Zero-energy scattering off a soft barrier

(a) In three dimensions H = −∇² + V (ħ²/2m = 1), with V = 2/r + 4 for r < 1 and V = 0 beyond. The regular zero-energy solution with ℓ = 0 has the radial part 1 − a/r outside. Enclose a.
(b) As in (a), with V = 2/r + 6 in place of 2/r + 4.

Bounds are rounded outwards (lower ones down, upper ones up). Gaps and percentages come from the rounded numbers as printed.

(a) Write that part as f. Then f + Kf = 1, where K takes each rⁿ in Vf to (n + 3 − rⁿ⁺²)/((n + 2)(n + 3)). K is positive for the product (f, g) = ∫Vfg r²dr, and a = (1, (1 + K)⁻¹1). The Born terms are mₖ = (1, Kᵏ1).

m₀ = (1, 1) = 1 + 4/3 = 7/3. As K ≥ 0, a ≤ 7/3 < 2.33334.

K1 = 4 − r − 2r²/3, so m₁ = (1, K1) = 4 + 14/3 − 4/3 − 8/15 = 34/5. Schwinger's a ≥ 2(1, g) − (g, (1 + K)g) with constant g gives a ≥ m₀²/(m₀ + m₁) = (7/3)²/(137/15) = 245/411 > 0.59610.

m₂ = (K1, K1) = 16 + 16 − 61/6 − 44/15 + 28/27 + 16/63 = 38161/1890. The same step on m₀ − a = (1, K(1 + K)⁻¹1) gives a ≤ m₀ − m₁²/(m₁ + m₂) = 7/3 − (34/5)²/(51013/1890) < 0.62018.

K²1 = 113/9 − 4r − 7r²/3 + 4r³/9 + 2r⁴/15, so m₃ = (K1, K²1) = 452/9 + 1294/27 − 956/27 − 1114/135 + 76/15 + 772/945 − 32/135 − 16/405 = 170372/2835. With g spanned by 1 and K1, the matrix of 1 + K is M = [[137/15, 51013/1890], [51013/1890, 455227/5670]], and b = (m₀, m₁) gives a ≥ b·M⁻¹b = 245/411 + (−3533/36990)²/(17049989/32625180) > 0.61356.

So 0.61356 ≤ a ≤ 0.62018, a gap of 1.1% of a itself. Numerically (uncertified) a ≈ 0.613751. On the same scale the lower bounds 0.59610 and 0.61356 miss it by 2.9% and 0.031%, and the upper bounds 2.33334 and 0.62018 by 280% and 1.0%. The partial sums of the Born series Σ(−1)ᵏmₖ are 2.33, −4.47, 15.7 and −44.4, and it diverges, since its terms have begun to grow.

(b) m₀ = (1, 1) = 1 + 2 = 3. As K ≥ 0, a ≤ 3.

K1 = 5 − r − r², so m₁ = (1, K1) = 5 + 28/3 − 2 − 6/5 = 167/15. Schwinger's a ≥ 2(1, g) − (g, (1 + K)g) with constant g gives a ≥ m₀²/(m₀ + m₁) = 3²/(212/15) = 135/212 > 0.63679.

m₂ = (K1, K1) = 25 + 130/3 − 39/2 − 10 + 7/3 + 6/7 = 1765/42. The same step on m₀ − a = (1, K(1 + K)⁻¹1) gives a ≤ m₀ − m₁²/(m₁ + m₂) = 3 − (167/15)²/(3721/70) < 0.66822.

K²1 = 119/6 − 5r − 14r²/3 + 2r³/3 + 3r⁴/10, so m₃ = (K1, K²1) = 595/6 + 1516/9 − 259/3 − 203/5 + 89/6 + 466/105 − 4/5 − 1/5 = 50069/315. With g spanned by 1 and K1, the matrix of 1 + K is M = [[212/15, 3721/70], [3721/70, 126613/630]], and b = (m₀, m₁) gives a ≥ b·M⁻¹b = 135/212 + (−6679/44520)²/(1949677/1869840) > 0.65837.

So 0.65837 ≤ a ≤ 0.66822, a gap of 1.5% of a itself. Numerically (uncertified) a ≈ 0.658681. On the same scale the lower bounds 0.63679 and 0.65837 miss it by 3.3% and 0.047%, and the upper bounds 3.00000 and 0.66822 by 355% and 1.4%. The partial sums of the Born series Σ(−1)ᵏmₖ are 3.00, −8.13, 33.9 and −125, and it diverges, since its terms have begun to grow.